Raising a lower bound one three-body moment at a time: 5 electrons in 4 orbitals of the radical cation of oxazole

C₃H₃NO⁺, the radical cation of oxazole (SMILES c1cocn1, with its heavy atoms numbered from the left). Bond lengths in Å: C1–C2 1.42; C4–N 1.31; C1–N 1.32. We keep 5 electrons in 4 delocalized ROHF/6-31G orbitals of the doublet, named by their main parts, and freeze the other 30. Filled in the mean field: 1 = p(O) + π(C1–N–C4), 2 = p(O) − π(C1–N–C4). Half filled: 3 = p(C1) + p(C2) − p(C4). Empty: 4 = π*(C4–N).

Let a_p and b_p remove an up and a down electron from orbital p, and E_pq = a_p†a_q + b_p†b_q. Then H = Σ h_pq E_pq + ½ Σ (pq|rs) (E_pq E_rs − δ_qr E_ps) is defined by these rounded integrals, with h_pq = h_qp and (pq|rs) = (qp|rs) = (rs|pq). Any others are set to zero. That can drop small repulsion integrals, apart from their mean field, which we add to h. With that and the rounding, this H is only a model of the active space. Energies are in millihartree.
h11 = −2370, h22 = −2048, h33 = −1858, h44 = −1727, h12 = −106, h13 = 21, h14 = 76, h23 = −4, h24 = 44, h34 = 12
(11|11) = 518, (11|22) = 355, (11|33) = 328, (11|44) = 387, (22|22) = 422, (22|33) = 309, (22|44) = 384, (33|33) = 392, (33|44) = 323, (44|44) = 472
(12|12) = 102, (13|13) = 47, (14|14) = 64, (23|23) = 32, (24|24) = 87, (34|34) = 63
(11|12) = 118, (11|13) = −30, (11|14) = −62, (11|24) = −71, (11|34) = −9, (22|12) = −23, (22|13) = −20, (22|14) = −38, (22|23) = 12, (22|24) = 53, (22|34) = 8, (33|13) = 35, (33|14) = 17, (33|23) = −11, (33|24) = −10, (33|34) = 24, (44|12) = −11, (44|13) = −60, (44|14) = 15, (44|23) = 45, (44|24) = 2, (44|34) = −60
(12|13) = −3, (12|14) = −45, (12|23) = −14, (12|24) = −68, (12|34) = 7, (13|14) = −3, (13|23) = −22, (13|24) = 9, (13|34) = 44, (14|23) = 10, (14|24) = −6, (14|34) = −34, (23|24) = 13, (23|34) = −20, (24|34) = 27

E₀ is the lowest energy of this finite-basis H for N↑ = 3 up and N↓ = 2 down electrons. Write u_p = a_p†a_p and d_p = b_p†b_p for the occupations. ⟨H⟩ is linear in the moments, the expectation values of normal-ordered products, which make up the reduced density matrices (RDMs). As H is real, we can take the state to be real, so that a product and its adjoint have the same moment. Minimizing ⟨H⟩ over all values of the moments that meet a chosen set of necessary conditions is a semidefinite program, and gives a lower bound (the variational 2-RDM method, or bootstrap).

The N-representability conditions that we impose are:
- Sum rules: ⟨(N↑ − 3)X⟩ = ⟨(N↓ − 2)X⟩ = 0, where X is 1, a_p†a_q or b_p†b_q.
- Products of occupations have the moments of some probability distribution over determinants. Any other moment has the box bounds ±0.5.
- The square O†O has ⟨O†O⟩ ≥ 0 for every real combination O of the operators in a chosen basis, so that their moment matrix ⟨A†B⟩ is positive semidefinite. It has a block for each way of changing N↑ and N↓: a†a (with b†b and 1), a†b, b†a, aa, ba, bb, a†a†, a†b†, b†b†, a, b, a† and b†. Complete blocks give the P (pair), Q (hole pair) and G (particle–hole) conditions.

This H is small enough to diagonalize, so we do that first. To make a trial state, we take the main kets of the exact lowest state, and optimize and round their amplitudes. This trial state, which we don't normalize, gives an upper bound. In its kets, pq creates the singlet pair a_p†b_q† + a_q†b_p†, pp creates a_p†b_p†, and a lone p creates a_p†.
ψ = 500|11 22 3⟩ − 50|11 44 3⟩ − 39|13 22 4⟩ + 27|11 23 4⟩ − 26|11 22 4⟩ − 24|22 44 3⟩ + 20|11 44 2⟩ + 17|11 33 4⟩ − 17|22 44 1⟩ − 12|14 22 3⟩ − 10|22 33 1⟩ − 9|12 33 4⟩ − 8|11 33 2⟩ + 7|11 24 3⟩ − 7|12 44 3⟩ + 5|33 44 1⟩ − 4|22 33 4⟩
Its energy is U ≈ −7364.779, and its correlation energy, counted from its first ket, is 22. The orbitals hold 1.98, 1.97, 1.00 and 0.05 electrons. By the gap we mean U minus the lower bound, and by a gain or loss a rise or fall of the lower bound.

Let T be a product that moves one or two electrons, and let Π project on a pattern of occupations of some spin orbitals that T leaves alone, its spectators. The Cauchy–Schwarz inequality gives |⟨ΠT⟩| ≤ √(⟨ΠT†T⟩⟨ΠTT†⟩), which is the condition from a 2×2 moment matrix. For T = a1†a2, say, T†T = u2(1 − u1) and TT† = u1(1 − u2). So the right side has the probabilities of the determinants that ΠT acts on and leads to, and our distribution gives both. With one spectator for a T that moves two electrons, or two for a T that moves one, the left sides for all the patterns share a single new three-body moment z: the average of T times the spectators' occupations. Each confines z to an interval, and if the intervals don't meet, the minimizer is ruled out.

We start with these operators in the basis:
Complete blocks: a†a, a†b, b†a
The bound is then −7368.95.

At each step we add one three-body moment with its inequalities. A candidate's conflict is the highest lower end of its intervals minus the lowest upper end, which is never positive in a true state. We work it out for every new moment whose patterns can all occur. Where it is positive, we shortlist the moments with the largest conflicts, the best by a cheap score that uses ψ, and a few at random. We try each candidate by solving again, and keep the best. Those that we show or work through are picked afterwards: the winner, and a random sample of the others. Choices are made before rounding, and ties or very near ties are broken arbitrarily. Gains, losses and computed bounds follow from the rounded gaps, so a very small gain or loss shows as zero. Moments, matrix entries, weights and other diagnostics are each rounded from unrounded values, so they can disagree in the last digits, or show as zero when small. Numbers are computed in floating point unless they are called proved. Proved bounds are rounded outwards, and the windows between them come from the printed numbers, as do percentages. By the minimizer we mean the optimal moments, taken near their analytic centre if they aren't unique.

Step 1. The gap is 4.17. We try 15 candidates, and show 7.
The off-diagonal moments that lower the minimizer's energy most, relative to ψ, are ⟨a1†b1†b4a4⟩ = −0.074 (−0.046 in ψ; coefficient 128 in ⟨H⟩, counting every term with this moment), ⟨a2†b2†b4a4⟩ = −0.111 (−0.097 in ψ; coefficient 174 in ⟨H⟩), ⟨a3†b1†b3a4⟩ = −0.096 (−0.075 in ψ; coefficient 88 in ⟨H⟩) and ⟨a1†b1†b2a2⟩ = −0.004 (0.004 in ψ; coefficient 204 in ⟨H⟩).
The minimizer's likeliest determinants have these probabilities (and in ψ): u1u2u3d1d2 0.95 (0.97), u1u3u4d1d4 0.0075 (0.010), u1u2u4d2d3 0.0065 (0.0059), u1u2u4d1d3 0.0055 (0.0028), u2u3u4d1d4 0.0041 (0.0002), u2u3u4d1d2 0.0040 (0.0028), u1u3u4d2d4 0.0037 (0.0002).
(a) Take T = b1†b4 and z = ⟨u4d2T⟩. The minimizer has ⟨T⟩ = −0.0243 (−0.028 in ψ; coefficient 152 in ⟨H⟩), ⟨u4T⟩ = −0.0077 (−0.0051 in ψ; coefficient 30 in ⟨H⟩) and ⟨d2T⟩ = −0.0238 (−0.028 in ψ; coefficient 60 in ⟨H⟩).
For u4 = 1 and d2 = 1, |z| ≤ √(0.00557 × 0.0096) = 0.0073.
For u4 = 1 and d2 = 0, |⟨u4T⟩ − z| ≤ √(0.00371 × 0.0063) = 0.0048, so −0.0125 ≤ z ≤ −0.0029.
For u4 = 0 and d2 = 1, |⟨d2T⟩ − z| ≤ √(0 × 0.95) = 0.0000, so −0.0238 ≤ z ≤ −0.0238.
For u4 = 0 and d2 = 0, |⟨T⟩ − ⟨u4T⟩ − ⟨d2T⟩ + z| ≤ √(0 × 0.0020) = 0.0000, so −0.0072 ≤ z ≤ −0.0072.
The conflict is 0.0166, and adding z gains 0.02.
(b) Take T = a1†b1†b4a4 and z = ⟨d2T⟩. The minimizer has ⟨T⟩ = −0.074 (−0.046 in ψ; coefficient 128 in ⟨H⟩).
For d2 = 1, |z| ≤ √(0.00146 × 0.95) = 0.037.
For d2 = 0, |⟨T⟩ − z| ≤ √(0.00045 × 0.0020) = 0.001, so −0.075 ≤ z ≤ −0.073.
The conflict is 0.036, and adding z gains 0.23.
Other candidates:
T | spectators | conflict | gain
a2†a4 | d1, d2 | 0.0012 | 0.01
b1†b3 | u4, d4 | 0.024 | 0.03
a1†b1†b4a4 | d3 | 0.036 | 0.23
a2†b2†b3a4 | d4 | 0.021 | 0.00
a2†b2†b4a4 | d3 | 0.026 | 0.21
We keep T = a1†b1†b4a4 with spectator d2.

Step 2. The gap is 3.94. We try 15 candidates, and show 7.
(a) Take T = a3†a4 and z = ⟨d1d4T⟩. The minimizer has ⟨T⟩ = −0.0581 (−0.052 in ψ; coefficient 24 in ⟨H⟩), ⟨d1T⟩ = −0.0556 (−0.050 in ψ; coefficient −18 in ⟨H⟩) and ⟨d4T⟩ = −0.0012 (−0.00133 in ψ; coefficient −120 in ⟨H⟩).
For d1 = 1 and d4 = 1, |z| ≤ √(0.00092 × 0.00071) = 0.0008.
For d1 = 1 and d4 = 0, |⟨d1T⟩ − z| ≤ √(0.008979 × 0.954) = 0.0926, so −0.1482 ≤ z ≤ 0.0370.
For d1 = 0 and d4 = 1, |⟨d4T⟩ − z| ≤ √(0.0019 × 0) = 0.0000, so −0.0012 ≤ z ≤ −0.0012.
For d1 = 0 and d4 = 0, |⟨T⟩ − ⟨d1T⟩ − ⟨d4T⟩ + z| ≤ √(0.0059 × 0) = 0.0000, so 0.0013 ≤ z ≤ 0.0013.
The conflict is 0.0025, and adding z gains 0.04.
(b) Take T = a3†b1†b3a4 and z = ⟨d2T⟩. The minimizer has ⟨T⟩ = −0.0953 (−0.075 in ψ; coefficient 88 in ⟨H⟩).
For d2 = 1, |z| ≤ √(0.005910 × 0.952) = 0.0750.
For d2 = 0, |⟨T⟩ − z| ≤ √(0.0019 × 0.00071) = 0.0012, so −0.0965 ≤ z ≤ −0.0941.
The conflict is 0.0191, and adding z gains 0.15.
Other candidates:
T | spectators | conflict | gain
b1†b3 | u4, d4 | 0.023 | 0.02
b1†b4 | u4, d3 | 0.017 | 0.02
a2†b2†b3a4 | d4 | 0.043 | 0.10
a2†b2†b4a4 | d1 | 0.012 | 0.05
a1†b4†b2a2 | d3 | 0.0017 | 0.05
We keep T = a3†b1†b3a4 with spectator d2.

Step 3. The gap is 3.79. We try 15 candidates, and show 7.
Off the diagonal, the energy is lowered most by ⟨a1†b1†b4a4⟩ = −0.069 (−0.046 in ψ; coefficient 128 in ⟨H⟩), ⟨a2†b2†b4a4⟩ = −0.111 (−0.097 in ψ; coefficient 174 in ⟨H⟩), ⟨a1†b1†b2a2⟩ = −0.007 (0.004 in ψ; coefficient 204 in ⟨H⟩) and ⟨a3†b1†b3a4⟩ = −0.091 (−0.075 in ψ; coefficient 88 in ⟨H⟩).
Take T = a3†b1†b4a4 and z = ⟨d2T⟩. The minimizer has ⟨T⟩ = 0.036 (0.0328 in ψ; coefficient −68 in ⟨H⟩).
For d2 = 1, |z| ≤ √(0 × 0.95) = 0.000.
For d2 = 0, |⟨T⟩ − z| ≤ √(0.000028 × 0.0022) = 0.000, so 0.036 ≤ z ≤ 0.036.
The conflict is 0.036, and adding z gains 0.16.
Other candidates:
T | spectators | conflict | gain
a1†a3 | d2, d4 | 0.0021 | 0.09
b1†b3 | u4, d4 | 0.025 | 0.05
b1†b4 | u1, d3 | 0.019 | 0.01
b1†b4 | u4, d2 | 0.016 | 0.01
a3†b1†b4a4 | d3 | 0.036 | 0.16
a2†b2†b3a4 | d4 | 0.044 | 0.08
We keep T = a3†b1†b4a4 with spectator d2.

Step 4. The gap is 3.63. We try 14 candidates, and show 7.
The minimizer's likeliest determinants have these probabilities (and in ψ): u1u2u3d1d2 0.95 (0.97), u1u3u4d1d4 0.010 (0.010), u1u2u4d2d3 0.0082 (0.0059), u2u3u4d2d4 0.0048 (0.0022), u1u2u4d1d3 0.0047 (0.0028), u1u3u4d1d2 0.0042 (0.0015), u2u3u4d1d2 0.0034 (0.0028).
Take T = a3†a4 and z = ⟨d3d4T⟩. The minimizer has ⟨T⟩ = −0.0582 (−0.052 in ψ; coefficient 24 in ⟨H⟩), ⟨d3T⟩ = −0.0013 (−0.0007 in ψ; coefficient 48 in ⟨H⟩) and ⟨d4T⟩ = −0.0012 (−0.00133 in ψ; coefficient −120 in ⟨H⟩).
For d3 = 1 and d4 = 1, |z| ≤ √(0.000047 × 0) = 0.0000.
For d3 = 1 and d4 = 0, |⟨d3T⟩ − z| ≤ √(0.0129 × 0.00205) = 0.0051, so −0.0064 ≤ z ≤ 0.0038.
For d3 = 0 and d4 = 1, |⟨d4T⟩ − z| ≤ √(0.0026 × 0.00083) = 0.0015, so −0.0027 ≤ z ≤ 0.0003.
For d3 = 0 and d4 = 0, |⟨T⟩ − ⟨d3T⟩ − ⟨d4T⟩ + z| ≤ √(0.001811 × 0.953) = 0.0415, so 0.0142 ≤ z ≤ 0.0972.
The conflict is 0.0142, and adding z gains 0.09.
Other candidates:
T | spectators | conflict | gain
a1†a3 | d3, d4 | 0.0013 | 0.06
a3†a4 | d1, d2 | 0.017 | 0.13
b1†b3 | u3, d4 | 0.025 | 0.10
a2†b2†b3a4 | d4 | 0.043 | 0.08
a2†b2†b4a4 | d1 | 0.013 | 0.19
a2†b2†b4a4 | d3 | 0.013 | 0.19
We keep T = a2†b2†b4a4 with spectator d1.

Step 5. The gap is 3.44. We try 15 candidates, and show 9.
Off the diagonal, the energy is lowered most by ⟨a1†b1†b4a4⟩ = −0.067 (−0.046 in ψ; coefficient 128 in ⟨H⟩), ⟨a1†b1†b2a2⟩ = −0.007 (0.004 in ψ; coefficient 204 in ⟨H⟩), ⟨a2†b2†b4a4⟩ = −0.109 (−0.097 in ψ; coefficient 174 in ⟨H⟩) and ⟨u1b2†b4⟩ = 0.028 (0.020 in ψ; coefficient −142 in ⟨H⟩).
(a) Take T = a1†a2 and z = ⟨d1d3T⟩. The minimizer has ⟨T⟩ = 0.0013 (0.0036 in ψ; coefficient −212 in ⟨H⟩), ⟨d1T⟩ = −0.0019 (0.003 in ψ; coefficient 236 in ⟨H⟩) and ⟨d3T⟩ = −0.0006 (−0.00045 in ψ; coefficient 0 in ⟨H⟩).
For d1 = 1 and d3 = 1, |z| ≤ √(0.00112 × 0.0016) = 0.0013.
For d1 = 1 and d3 = 0, |⟨d1T⟩ − z| ≤ √(0.00406 × 0.0143) = 0.0076, so −0.0095 ≤ z ≤ 0.0057.
For d1 = 0 and d3 = 1, |⟨d3T⟩ − z| ≤ √(0.000022 × 0.0012) = 0.0002, so −0.0008 ≤ z ≤ −0.0004.
For d1 = 0 and d3 = 0, |⟨T⟩ − ⟨d1T⟩ − ⟨d3T⟩ + z| ≤ √(0.0047 × 0) = 0.0000, so −0.0038 ≤ z ≤ −0.0038.
The conflict is 0.0030, and adding z gains 0.18.
(b) Take T = b2†b4 and z = ⟨u4d1T⟩. The minimizer has ⟨T⟩ = 0.0277 (0.020 in ψ; coefficient 88 in ⟨H⟩), ⟨u4T⟩ = 0.0055 (0.0068 in ψ; coefficient 4 in ⟨H⟩) and ⟨d1T⟩ = 0.0279 (0.020 in ψ; coefficient −52 in ⟨H⟩).
For u4 = 1 and d1 = 1, |z| ≤ √(0.0137 × 0.00802) = 0.0105.
For u4 = 1 and d1 = 0, |⟨u4T⟩ − z| ≤ √(0.00069 × 0.0091) = 0.0025, so 0.0030 ≤ z ≤ 0.0080.
For u4 = 0 and d1 = 1, |⟨d1T⟩ − z| ≤ √(0.0000134 × 0.95) = 0.0036, so 0.0243 ≤ z ≤ 0.0315.
For u4 = 0 and d1 = 0, |⟨T⟩ − ⟨u4T⟩ − ⟨d1T⟩ + z| ≤ √(0.0011 × 0.000015) = 0.0001, so 0.0056 ≤ z ≤ 0.0058.
The conflict is 0.0185, and adding z gains 0.03.
Other candidates:
T | spectators | conflict | gain
a2†a4 | d3, d4 | 0.0016 | 0.02
a3†a4 | d1, d2 | 0.012 | 0.06
a3†a4 | d3, d4 | 0.011 | 0.04
b1†b3 | u3, d4 | 0.0012 | 0.02
b1†b4 | u4, d2 | 0.021 | 0.05
b2†b4 | u4, d3 | 0.019 | 0.03
a2†b2†b3a4 | d4 | 0.0053 | 0.01
We keep T = a1†a2 with spectators d1 and d3.

Step 6. The gap is 3.26. We try 15 candidates, and show 9.
(a) Take T = a3†a4 and z = ⟨d3d4T⟩. The minimizer has ⟨T⟩ = −0.0608 (−0.052 in ψ; coefficient 24 in ⟨H⟩), ⟨d3T⟩ = −0.0018 (−0.0007 in ψ; coefficient 48 in ⟨H⟩) and ⟨d4T⟩ = −0.0015 (−0.00133 in ψ; coefficient −120 in ⟨H⟩).
For d3 = 1 and d4 = 1, |z| ≤ √(0.00021 × 0.0012) = 0.0005.
For d3 = 1 and d4 = 0, |⟨d3T⟩ − z| ≤ √(0.0123 × 0.00095) = 0.0034, so −0.0052 ≤ z ≤ 0.0016.
For d3 = 0 and d4 = 1, |⟨d4T⟩ − z| ≤ √(0.0023 × 0.000013) = 0.0002, so −0.0017 ≤ z ≤ −0.0013.
For d3 = 0 and d4 = 0, |⟨T⟩ − ⟨d3T⟩ − ⟨d4T⟩ + z| ≤ √(0.002378 × 0.954) = 0.0476, so 0.0099 ≤ z ≤ 0.1051.
The conflict is 0.0112, and adding z gains 0.04.
(b) Take T = b1†b2 and z = ⟨u1d3T⟩. The minimizer has ⟨T⟩ = 0.0063 (0.0069 in ψ; coefficient −212 in ⟨H⟩), ⟨u1T⟩ = 0.0035 (0.0062 in ψ; coefficient 236 in ⟨H⟩) and ⟨d3T⟩ = 0.0037 (0.0033 in ψ; coefficient 44 in ⟨H⟩).
For u1 = 1 and d3 = 1, |z| ≤ √(0.0093 × 0.00675) = 0.0079.
For u1 = 1 and d3 = 0, |⟨u1T⟩ − z| ≤ √(0.00149 × 0.0135) = 0.0045, so −0.0010 ≤ z ≤ 0.0080.
For u1 = 0 and d3 = 1, |⟨d3T⟩ − z| ≤ √(0 × 0.00084) = 0.0000, so 0.0037 ≤ z ≤ 0.0037.
For u1 = 0 and d3 = 0, |⟨T⟩ − ⟨u1T⟩ − ⟨d3T⟩ + z| ≤ √(0.0045 × 0.000075) = 0.0006, so 0.0003 ≤ z ≤ 0.0015.
The conflict is 0.0022, and adding z gains 0.13.
Other candidates:
T | spectators | conflict | gain
b1†b3 | u4, d2 | 0.025 | 0.05
b1†b4 | u4, d2 | 0.023 | 0.08
b1†b4 | u4, d3 | 0.023 | 0.08
b2†b4 | u4, d1 | 0.018 | 0.02
a1†b4†b2a2 | d1 | 0.00040 | 0.01
a3†b4†b3a4 | d1 | 0.0031 | 0.07
a3†b4†b3a4 | d2 | 0.0031 | 0.07
We keep T = b1†b2 with spectators u1 and d3.

Step 7. The gap is 3.13. We try 13 candidates, and show 10.
Off the diagonal, the energy is lowered most by ⟨a1†b1†b4a4⟩ = −0.065 (−0.046 in ψ; coefficient 128 in ⟨H⟩), ⟨a1†b1†b2a2⟩ = −0.007 (0.004 in ψ; coefficient 204 in ⟨H⟩), ⟨a2†b2†b4a4⟩ = −0.108 (−0.097 in ψ; coefficient 174 in ⟨H⟩) and ⟨u1b2†b4⟩ = 0.028 (0.020 in ψ; coefficient −142 in ⟨H⟩).
The minimizer's likeliest determinants have these probabilities (and in ψ): u1u2u3d1d2 0.96 (0.97), u1u3u4d1d4 0.012 (0.010), u1u2u4d2d3 0.0080 (0.0059), u2u3u4d2d4 0.0044 (0.0022), u1u2u4d1d3 0.0040 (0.0028), u2u3u4d1d2 0.0028 (0.0028), u1u2u4d1d2 0.0028 (0.0026).
(a) Take T = b1†b3 and z = ⟨u4d4T⟩. The minimizer has ⟨T⟩ = 0.035 (0.025 in ψ; coefficient 42 in ⟨H⟩), ⟨u4T⟩ = 0.009 (0.0060 in ψ; coefficient −120 in ⟨H⟩) and ⟨d4T⟩ = 0.002 (0.0010 in ψ; coefficient −52 in ⟨H⟩).
For u4 = 1 and d4 = 1, |z| ≤ √(0.00057 × 0.014) = 0.003.
For u4 = 1 and d4 = 0, |⟨u4T⟩ − z| ≤ √(0.0093 × 0.0076) = 0.008, so 0.001 ≤ z ≤ 0.017.
For u4 = 0 and d4 = 1, |⟨d4T⟩ − z| ≤ √(0.0012 × 0.000027) = 0.000, so 0.002 ≤ z ≤ 0.002.
For u4 = 0 and d4 = 0, |⟨T⟩ − ⟨u4T⟩ − ⟨d4T⟩ + z| ≤ √(0 × 0.96) = 0.000, so −0.024 ≤ z ≤ −0.024.
The conflict is 0.026, and adding z gains 0.06.
(b) Take T = b1†b4 and z = ⟨u2d3T⟩. The minimizer has ⟨T⟩ = −0.03133 (−0.0283 in ψ; coefficient 152 in ⟨H⟩), ⟨u2T⟩ = −0.02982 (−0.0274 in ψ; coefficient −76 in ⟨H⟩) and ⟨d3T⟩ = −0.00053 (−0.00033 in ψ; coefficient −54 in ⟨H⟩).
For u2 = 1 and d3 = 1, |z| ≤ √(0.001764 × 0.00531) = 0.00306.
For u2 = 1 and d3 = 0, |⟨u2T⟩ − z| ≤ √(0.005453 × 0.9607) = 0.07238, so −0.10220 ≤ z ≤ 0.04256.
For u2 = 0 and d3 = 1, |⟨d3T⟩ − z| ≤ √(0.000000000025 × 0.0015) = 0.00000, so −0.00053 ≤ z ≤ −0.00053.
For u2 = 0 and d3 = 0, |⟨T⟩ − ⟨u2T⟩ − ⟨d3T⟩ + z| ≤ √(0.000364 × 0.00206) = 0.00087, so 0.00011 ≤ z ≤ 0.00185.
The conflict is 0.00064, and adding z gains 0.02.
Other candidates:
T | spectators | conflict | gain
a1†a4 | d1, d2 | 0.0042 | 0.03
a1†a4 | d3, d4 | 0.0049 | 0.05
a3†a4 | d1, d2 | 0.010 | 0.07
b1†b3 | u4, d2 | 0.026 | 0.06
b1†b4 | u4, d2 | 0.024 | 0.09
b1†b4 | u4, d3 | 0.024 | 0.09
b2†b4 | u4, d3 | 0.016 | 0.02
a3†b2†b4a4 | d3 | 0.0055 | 0.01
We keep T = b1†b4 with spectators u4 and d2.

Step 8. The gap is 3.04. We try 15 candidates, and show 7.
(a) Take T = a3†a4 and z = ⟨d3d4T⟩. The minimizer has ⟨T⟩ = −0.0604 (−0.052 in ψ; coefficient 24 in ⟨H⟩), ⟨d3T⟩ = −0.0018 (−0.0007 in ψ; coefficient 48 in ⟨H⟩) and ⟨d4T⟩ = −0.0012 (−0.00133 in ψ; coefficient −120 in ⟨H⟩).
For d3 = 1 and d4 = 1, |z| ≤ √(0.00055 × 0.00070) = 0.0006.
For d3 = 1 and d4 = 0, |⟨d3T⟩ − z| ≤ √(0.0120 × 0.00096) = 0.0034, so −0.0052 ≤ z ≤ 0.0016.
For d3 = 0 and d4 = 1, |⟨d4T⟩ − z| ≤ √(0.0020 × 0.00036) = 0.0008, so −0.0020 ≤ z ≤ −0.0004.
For d3 = 0 and d4 = 0, |⟨T⟩ − ⟨d3T⟩ − ⟨d4T⟩ + z| ≤ √(0.002819 × 0.954) = 0.0519, so 0.0055 ≤ z ≤ 0.1093.
The conflict is 0.0059, and adding z gains 0.01.
(b) Take T = b1†b3 and z = ⟨u4d2T⟩. The minimizer has ⟨T⟩ = 0.033 (0.025 in ψ; coefficient 42 in ⟨H⟩), ⟨u4T⟩ = 0.008 (0.0060 in ψ; coefficient −120 in ⟨H⟩) and ⟨d2T⟩ = 0.031 (0.024 in ψ; coefficient −12 in ⟨H⟩).
For u4 = 1 and d2 = 1, |z| ≤ √(0.0094 × 0.0078) = 0.009.
For u4 = 1 and d2 = 0, |⟨u4T⟩ − z| ≤ √(0.00061 × 0.014) = 0.003, so 0.005 ≤ z ≤ 0.011.
For u4 = 0 and d2 = 1, |⟨d2T⟩ − z| ≤ √(0.0000014 × 0.95) = 0.001, so 0.030 ≤ z ≤ 0.032.
For u4 = 0 and d2 = 0, |⟨T⟩ − ⟨u4T⟩ − ⟨d2T⟩ + z| ≤ √(0.00070 × 0.000027) = 0.000, so 0.006 ≤ z ≤ 0.006.
The conflict is 0.024, and adding z gains 0.04.
Other candidates:
T | spectators | conflict | gain
a1†a3 | d3, d4 | 0.00076 | 0.02
a1†a4 | d2, d4 | 0.0013 | 0.00
a1†a4 | d3, d4 | 0.0033 | 0.02
a3†a4 | d1, d4 | 0.0018 | 0.02
a3†b2†b4a4 | d3 | 0.0052 | 0.00
We keep T = b1†b3 with spectators u4 and d2.

Step 9. The gap is 3.00. We try 15 candidates, and show 9.
Off the diagonal, the energy is lowered most by ⟨a1†b1†b4a4⟩ = −0.065 (−0.046 in ψ; coefficient 128 in ⟨H⟩), ⟨a1†b1†b2a2⟩ = −0.007 (0.004 in ψ; coefficient 204 in ⟨H⟩), ⟨a2†b2†b4a4⟩ = −0.108 (−0.097 in ψ; coefficient 174 in ⟨H⟩) and ⟨d1a2†a4⟩ = −0.032 (−0.041 in ψ; coefficient −142 in ⟨H⟩).
Take T = a2†a4 and z = ⟨d1d4T⟩. The minimizer has ⟨T⟩ = −0.0354 (−0.041 in ψ; coefficient 88 in ⟨H⟩), ⟨d1T⟩ = −0.0322 (−0.041 in ψ; coefficient −142 in ⟨H⟩) and ⟨d4T⟩ = −0.0022 (−0.0017 in ψ; coefficient 4 in ⟨H⟩).
For d1 = 1 and d4 = 1, |z| ≤ √(0.012 × 0.000059) = 0.0008.
For d1 = 1 and d4 = 0, |⟨d1T⟩ − z| ≤ √(0.003880 × 0.955) = 0.0609, so −0.0931 ≤ z ≤ 0.0287.
For d1 = 0 and d4 = 1, |⟨d4T⟩ − z| ≤ √(0.00048 × 0.00087) = 0.0006, so −0.0028 ≤ z ≤ −0.0016.
For d1 = 0 and d4 = 0, |⟨T⟩ − ⟨d1T⟩ − ⟨d4T⟩ + z| ≤ √(0.00091 × 0.00035) = 0.0006, so 0.0004 ≤ z ≤ 0.0016.
The conflict is 0.0020, and adding z gains 0.13.
Other candidates:
T | spectators | conflict | gain
a1†a4 | d1, d2 | 0.0028 | 0.01
a1†a4 | d3, d4 | 0.0028 | 0.01
a2†a4 | d1, d2 | 0.0020 | 0.13
a3†a4 | d1, d2 | 0.0074 | 0.02
a3†a4 | d3, d4 | 0.0076 | 0.02
a1†b1†b4a3 | d3 | 0.00055 | 0.00
b2†b4 | u4, d1 | 0.012 | 0.01
a3†b2†b4a4 | d1 | 0.0042 | 0.00
We keep T = a2†a4 with spectators d1 and d4.

Step 10. The gap is 2.865. We try 14 candidates, and show 9.
The minimizer's likeliest determinants have these probabilities (and in ψ): u1u2u3d1d2 0.96 (0.97), u1u3u4d1d4 0.012 (0.010), u1u2u4d2d3 0.0075 (0.0059), u2u3u4d2d4 0.0044 (0.0022), u1u2u4d1d3 0.0038 (0.0028), u2u3u4d1d2 0.0028 (0.0028), u1u2u4d1d2 0.0027 (0.0026).
(a) Take T = a1†a4 and z = ⟨d3d4T⟩. The minimizer has ⟨T⟩ = 0.0562 (0.0533 in ψ; coefficient 152 in ⟨H⟩), ⟨d3T⟩ = −0.0003 (−0.00012 in ψ; coefficient 34 in ⟨H⟩) and ⟨d4T⟩ = 0.0014 (0.00130 in ψ; coefficient 30 in ⟨H⟩).
For d3 = 1 and d4 = 1, |z| ≤ √(0.000015 × 0.00055) = 0.0001.
For d3 = 1 and d4 = 0, |⟨d3T⟩ − z| ≤ √(0.00112 × 0.0014) = 0.0013, so −0.0016 ≤ z ≤ 0.0010.
For d3 = 0 and d4 = 1, |⟨d4T⟩ − z| ≤ √(0.0048 × 0.00057) = 0.0017, so −0.0003 ≤ z ≤ 0.0031.
For d3 = 0 and d4 = 0, |⟨T⟩ − ⟨d3T⟩ − ⟨d4T⟩ + z| ≤ √(0.002781 × 0.955) = 0.0515, so −0.1066 ≤ z ≤ −0.0036.
The conflict is 0.0035, and adding z gains 0.016.
(b) Take T = a1†b4†b2a2 and z = ⟨d1T⟩. The minimizer has ⟨T⟩ = 0.00730 (0.0053 in ψ; coefficient −136 in ⟨H⟩).
For d1 = 1, |z| ≤ √(0.002781 × 0.01225) = 0.00584.
For d1 = 0, |⟨T⟩ − z| ≤ √(0.00015 × 0.000126) = 0.00014, so 0.00716 ≤ z ≤ 0.00744.
The conflict is 0.00132, and adding z gains 0.097.
Other candidates:
T | spectators | conflict | gain
a1†a4 | d1, d2 | 0.0035 | 0.016
a3†a4 | d1, d2 | 0.0062 | 0.018
b2†b4 | u4, d3 | 0.0066 | 0.011
a2†b2†b3a4 | d1 | 0.0080 | 0.027
a2†b2†b3a4 | d4 | 0.0080 | 0.027
a3†b2†b4a4 | d1 | 0.0054 | 0.009
a3†b2†b4a4 | d3 | 0.0054 | 0.009
We keep T = a1†b4†b2a2 with spectator d1.

Step 11. The gap is 2.768. We try 14 candidates, and show 10.
Off the diagonal, the energy is lowered most by ⟨a1†b1†b2a2⟩ = −0.007 (0.004 in ψ; coefficient 204 in ⟨H⟩), ⟨a2†b2†b4a4⟩ = −0.109 (−0.097 in ψ; coefficient 174 in ⟨H⟩), ⟨a1†b1†b4a4⟩ = −0.063 (−0.046 in ψ; coefficient 128 in ⟨H⟩) and ⟨a3†b1†b3a4⟩ = −0.086 (−0.075 in ψ; coefficient 88 in ⟨H⟩).
(a) Take T = a3†a4 and z = ⟨d1d2T⟩. The minimizer has ⟨T⟩ = −0.0593 (−0.052 in ψ; coefficient 24 in ⟨H⟩), ⟨d1T⟩ = −0.0560 (−0.050 in ψ; coefficient −18 in ⟨H⟩) and ⟨d2T⟩ = −0.0598 (−0.053 in ψ; coefficient 16 in ⟨H⟩).
For d1 = 1 and d2 = 1, |z| ≤ √(0.002333 × 0.955) = 0.0472.
For d1 = 1 and d2 = 0, |⟨d1T⟩ − z| ≤ √(0.0052 × 0.00136) = 0.0027, so −0.0587 ≤ z ≤ −0.0533.
For d1 = 0 and d2 = 1, |⟨d2T⟩ − z| ≤ √(0.0088 × 0.00097) = 0.0029, so −0.0627 ≤ z ≤ −0.0569.
For d1 = 0 and d2 = 0, |⟨T⟩ − ⟨d1T⟩ − ⟨d2T⟩ + z| ≤ √(0.00043 × 0.00054) = 0.0005, so −0.0570 ≤ z ≤ −0.0560.
The conflict is 0.0097, and adding z gains 0.047.
(b) Take T = b2†b4 and z = ⟨u4d3T⟩. The minimizer has ⟨T⟩ = 0.0247 (0.020 in ψ; coefficient 88 in ⟨H⟩), ⟨u4T⟩ = 0.0058 (0.0068 in ψ; coefficient 4 in ⟨H⟩) and ⟨d3T⟩ = −0.0004 (0.0002 in ψ; coefficient 20 in ⟨H⟩).
For u4 = 1 and d3 = 1, |z| ≤ √(0.00066 × 0.0089) = 0.0024.
For u4 = 1 and d3 = 0, |⟨u4T⟩ − z| ≤ √(0.0139 × 0.00714) = 0.0100, so −0.0042 ≤ z ≤ 0.0158.
For u4 = 0 and d3 = 1, |⟨d3T⟩ − z| ≤ √(0.00054 × 0.00059) = 0.0006, so −0.0010 ≤ z ≤ 0.0002.
For u4 = 0 and d3 = 0, |⟨T⟩ − ⟨u4T⟩ − ⟨d3T⟩ + z| ≤ √(0.000134 × 0.955) = 0.0113, so −0.0306 ≤ z ≤ −0.0080.
The conflict is 0.0070, and adding z gains 0.014.
Other candidates:
T | spectators | conflict | gain
a1†a4 | d1, d4 | 0.0010 | 0.023
a3†a4 | d3, d4 | 0.0095 | 0.044
a1†b1†b4a3 | d3 | 0.00078 | 0.013
a1†b2†b1a4 | d3 | 0.0015 | 0.044
a2†b2†b3a4 | d1 | 0.0071 | 0.020
a2†b2†b3a4 | d4 | 0.0071 | 0.020
a3†b2†b4a4 | d1 | 0.0027 | 0.002
a3†b2†b4a4 | d3 | 0.0027 | 0.002
We keep T = a3†a4 with spectators d1 and d2.

Step 12. The gap is 2.721. We try 14 candidates, and show 8.
(a) Take T = b1†b4 and z = ⟨u1d2T⟩. The minimizer has ⟨T⟩ = −0.02608 (−0.0283 in ψ; coefficient 152 in ⟨H⟩), ⟨u1T⟩ = −0.02199 (−0.026 in ψ; coefficient −124 in ⟨H⟩) and ⟨d2T⟩ = −0.02571 (−0.0279 in ψ; coefficient 60 in ⟨H⟩).
For u1 = 1 and d2 = 1, |z| ≤ √(0.001743 × 0.9594) = 0.04089.
For u1 = 1 and d2 = 0, |⟨u1T⟩ − z| ≤ √(0.001408 × 0.00636) = 0.00299, so −0.02498 ≤ z ≤ −0.01900.
For u1 = 0 and d2 = 1, |⟨d2T⟩ − z| ≤ √(0.00405 × 0.003324) = 0.00367, so −0.02938 ≤ z ≤ −0.02204.
For u1 = 0 and d2 = 0, |⟨T⟩ − ⟨u1T⟩ − ⟨d2T⟩ + z| ≤ √(0.000022 × 0.00068) = 0.00012, so −0.02174 ≤ z ≤ −0.02150.
The conflict is 0.00030, and adding z gains 0.012.
(b) Take T = a3†b2†b4a4 and z = ⟨d1T⟩. The minimizer has ⟨T⟩ = −0.0352 (−0.0386 in ψ; coefficient 54 in ⟨H⟩).
For d1 = 1, |z| ≤ √(0.000548 × 0.955) = 0.0229.
For d1 = 0, |⟨T⟩ − z| ≤ √(0.0010 × 0.00059) = 0.0008, so −0.0360 ≤ z ≤ −0.0344.
The conflict is 0.0115, and adding z gains 0.045.
Other candidates:
T | spectators | conflict | gain
a1†a4 | d2, d3 | 0.0010 | 0.019
a2†a3 | d1, d3 | 0.0017 | 0.020
a2†a3 | d2, d4 | 0.0017 | 0.020
b2†b4 | u4, d3 | 0.0016 | 0.000
a2†b2†b3a4 | d1 | 0.0045 | 0.009
a3†b2†b4a4 | d3 | 0.012 | 0.045
We keep T = a3†b2†b4a4 with spectator d1.

Step 13. The gap is 2.676. We try 13 candidates, and show 8.
Off the diagonal, the energy is lowered most by ⟨a1†b1†b2a2⟩ = −0.007 (0.004 in ψ; coefficient 204 in ⟨H⟩), ⟨a1†b1†b4a4⟩ = −0.063 (−0.046 in ψ; coefficient 128 in ⟨H⟩), ⟨a2†b2†b4a4⟩ = −0.109 (−0.097 in ψ; coefficient 174 in ⟨H⟩) and ⟨a3†b1†b3a4⟩ = −0.086 (−0.075 in ψ; coefficient 88 in ⟨H⟩).
The minimizer's likeliest determinants have these probabilities (and in ψ): u1u2u3d1d2 0.96 (0.97), u1u3u4d1d4 0.012 (0.010), u1u2u4d2d3 0.0077 (0.0059), u2u3u4d2d4 0.0041 (0.0022), u1u2u4d1d2 0.0034 (0.0026), u2u3u4d1d2 0.0033 (0.0028), u1u2u4d1d3 0.0032 (0.0028).
(a) Take T = a2†a3 and z = ⟨d1d3T⟩. The minimizer has ⟨T⟩ = −0.00393 (−0.0059 in ψ; coefficient −8 in ⟨H⟩), ⟨d1T⟩ = −0.00130 (−0.0041 in ψ; coefficient 0 in ⟨H⟩) and ⟨d3T⟩ = 0.00166 (0.0004 in ψ; coefficient −22 in ⟨H⟩).
For d1 = 1 and d3 = 1, |z| ≤ √(0.001371 × 0.00324) = 0.00211.
For d1 = 1 and d3 = 0, |⟨d1T⟩ − z| ≤ √(0.01364 × 0.004572) = 0.00790, so −0.00920 ≤ z ≤ 0.00660.
For d1 = 0 and d3 = 1, |⟨d3T⟩ − z| ≤ √(0.001142 × 0.00795) = 0.00301, so −0.00135 ≤ z ≤ 0.00467.
For d1 = 0 and d3 = 0, |⟨T⟩ − ⟨d1T⟩ − ⟨d3T⟩ + z| ≤ √(0.000372 × 0.00103) = 0.00062, so 0.00367 ≤ z ≤ 0.00491.
The conflict is 0.00156, and adding z gains 0.018.
(b) Take T = a2†b2†b3a4 and z = ⟨d4T⟩. The minimizer has ⟨T⟩ = −0.0425 (−0.033 in ψ; coefficient 26 in ⟨H⟩).
For d4 = 1, |z| ≤ √(0.00022 × 0.00038) = 0.0003.
For d4 = 0, |⟨T⟩ − z| ≤ √(0.001371 × 0.955) = 0.0362, so −0.0787 ≤ z ≤ −0.0063.
The conflict is 0.0060, and adding z gains 0.017.
Other candidates:
T | spectators | conflict | gain
a1†a4 | d2, d3 | 0.0012 | 0.033
a2†a3 | d2, d4 | 0.0016 | 0.018
b2†b4 | u4, d3 | 0.0073 | 0.015
a1†b2†b1a4 | d3 | 0.0013 | 0.034
a1†b2†b1a4 | d4 | 0.0013 | 0.034
a2†b2†b3a4 | d1 | 0.0060 | 0.017
We keep T = a1†b2†b1a4 with spectator d3.

Step 14. The gap is 2.642. We try 14 candidates, and show 10.
(a) Take T = a1†b1†b2a4 and z = ⟨d3T⟩. The minimizer has ⟨T⟩ = 0.0032 (0.0005 in ψ; coefficient −90 in ⟨H⟩).
For d3 = 1, |z| ≤ √(0.00017 × 0.0013) = 0.0005.
For d3 = 0, |⟨T⟩ − z| ≤ √(0.0041 × 0.00011) = 0.0007, so 0.0025 ≤ z ≤ 0.0039.
The conflict is 0.0020, and adding z gains 0.048.
(b) Take T = a2†b2†b3a4 and z = ⟨d1T⟩. The minimizer has ⟨T⟩ = −0.0428 (−0.033 in ψ; coefficient 26 in ⟨H⟩).
For d1 = 1, |z| ≤ √(0.001286 × 0.955) = 0.0350.
For d1 = 0, |⟨T⟩ − z| ≤ √(0.00022 × 0.00041) = 0.0003, so −0.0431 ≤ z ≤ −0.0425.
The conflict is 0.0075, and adding z gains 0.028.
Other candidates:
T | spectators | conflict | gain
a1†a3 | d1, d2 | 0.00077 | 0.020
a1†a3 | d3, d4 | 0.00077 | 0.020
a1†a4 | d1, d4 | 0.00073 | 0.013
a1†a4 | d2, d3 | 0.00073 | 0.013
b2†b4 | u4, d1 | 0.0072 | 0.013
b2†b4 | u4, d3 | 0.0072 | 0.013
a2†b2†b3a4 | d4 | 0.0075 | 0.028
a1†b4†b2a4 | d1 | 0.00025 | 0.006
We keep T = a1†b1†b2a4 with spectator d3.

With 14 three-body moments, the bound is −7367.373 and the gap is 2.594. We stop here to keep the program small. This is what each of the earlier moments is now worth:
T | spectators | gain when added | loss if removed now
a1†b1†b4a4 | d2 | 0.23 | 0.312
a3†b1†b3a4 | d2 | 0.15 | 0.325
a3†b1†b4a4 | d2 | 0.16 | 0.251
a2†b2†b4a4 | d1 | 0.19 | 0.232
a1†a2 | d1, d3 | 0.18 | 0.148
b1†b2 | u1, d3 | 0.13 | 0.167
b1†b4 | u4, d2 | 0.09 | 0.011
b1†b3 | u4, d2 | 0.04 | 0.000
a2†a4 | d1, d4 | 0.13 | 0.130
a1†b4†b2a2 | d1 | 0.097 | 0.103
a3†a4 | d1, d2 | 0.047 | 0.074
a3†b2†b4a4 | d1 | 0.045 | 0.059
a1†b2†b1a4 | d3 | 0.034 | 0.069
Adding all the 226 other such moments whose patterns can all occur would leave a gap of 2.483.
For comparison, complete P, Q and G conditions with our distribution over determinants but none of these inequalities would leave a gap of 0.032. Adding the T1 and T2 conditions as well, ⟨O†O + OO†⟩ ≥ 0 for every cubic O, would leave 0.032.

The sum-of-squares certificate for the conditions that we chose, rounded to rational numbers and verified in exact arithmetic, proves E₀ ≥ −7367.373.

With the trial state, we have proved −7367.373 ≤ E₀ ≤ −7364.778, a window of 2.595, or 12% of ψ's correlation energy. Our earlier diagonalization gave E₀ ≈ −7364.811, so the lower bound is off by 2.562 and the upper by 0.033.